Building the Kantorovich potential of three electrons on 6 sites of a triangular lattice

A finite lattice model has three electrons, at most one per site. Along two unit vectors at 60°, the sites are A (0,0), B (1,0), C (0,1), D (1,1), E (2,1), F (0,2):

  A B
   C D E
    F

The Coulomb pair energy 60/r is rounded to w = 60, 35, 30, 23 at squared distances r² = 1, 3, 4, 7. The mean occupations are ρ = A 0.2, B 0.6, C 0.8, D 0.8, E 0.2, F 0.4. A plan is a mixture of configurations (lists of occupied sites) with these means, and V is the least mean repulsion of any plan. No quantum state with these occupations has less.

The pair energies are
   B  C  D  E  F
A 60 60 35 23 30
B    60 60 35 35
C       60 30 60
D          60 60
E             35

Given any potential u on the sites, call a configuration's repulsion minus its sum of u its net energy. If c is the lowest of the 20 net energies, averaging gives V ≥ c + Σ u_i ρ_i. Start from the Fermi–Amaldi potential, 2/3 of Σ_{j≠i} w_ij ρ_j, rounded: u = A 86, B 86, C 84, D 85, E 74, F 87. The lowest is AEF, with c = 88 − 86 − 74 − 87 = −159, so V ≥ −159 + 253.6 = 94.6.

If every lowest configuration has at most k electrons in a set S, but ρ(S) > k, raising u on S by δ gains δ(ρ(S) − k), until a fuller configuration ties. Each step scans many sets for an S with a large gain. It lists the configurations that are lowest, then one that ties with them soonest and its present net energy.
1. S = CD has ρ = 1.6 but gets none from AEF. ADF has 1 there, at 125 − 86 − 85 − 87 = −133, so δ = 26. Now u = (86, 86, 110, 111, 74, 87), c = −159, V ≥ 136.2.
2. S = BCDF has ρ = 2.6 but gets at most 2 from ADF, AEF. BDF has 3 there, at 155 − 86 − 111 − 87 = −129, so δ = 30. Now u = (86, 116, 140, 141, 74, 117), c = −219, V ≥ 154.2.
3. S = E has ρ = 0.2 but gets none from ADF, BDF. CEF has 1 there, at 125 − 140 − 74 − 117 = −206, so δ = 13. Now u = (86, 116, 140, 141, 87, 117), c = −219, V ≥ 156.8.
4. S = ABCD has ρ = 2.4 but gets at most 2 from ADF, BDF, CEF. BCD has 3 there, at 180 − 116 − 140 − 141 = −217, so δ = 2. Now u = (88, 118, 142, 143, 87, 117), c = −223, V ≥ 157.6.
5. S = CEF has ρ = 1.4 but gets 1 from ADF, BCD, BDF. BCE has 2 there, at 125 − 118 − 142 − 87 = −222, so δ = 1. Now u = (88, 118, 143, 143, 88, 118), c = −224, V ≥ 158.

The lowest configurations can now be mixed into ρ, and such a plan attains the bound:
probability | configuration | repulsion | sum of u
0.6 | BCD | 60 + 60 + 60 = 180 | 404
0.2 | ADF | 35 + 30 + 60 = 125 | 349
0.2 | CEF | 30 + 60 + 35 = 125 | 349
Hence V = 0.6·180 + 0.2·125 + 0.2·125 = 158, which is 31.92 below the mean field, Σ_{i<j} w_ij ρ_i ρ_j = 189.92. Relative to that 31.92, the gap was 199% initially, 68% after step 1, 3.8% after step 3 and 1.3% after step 4.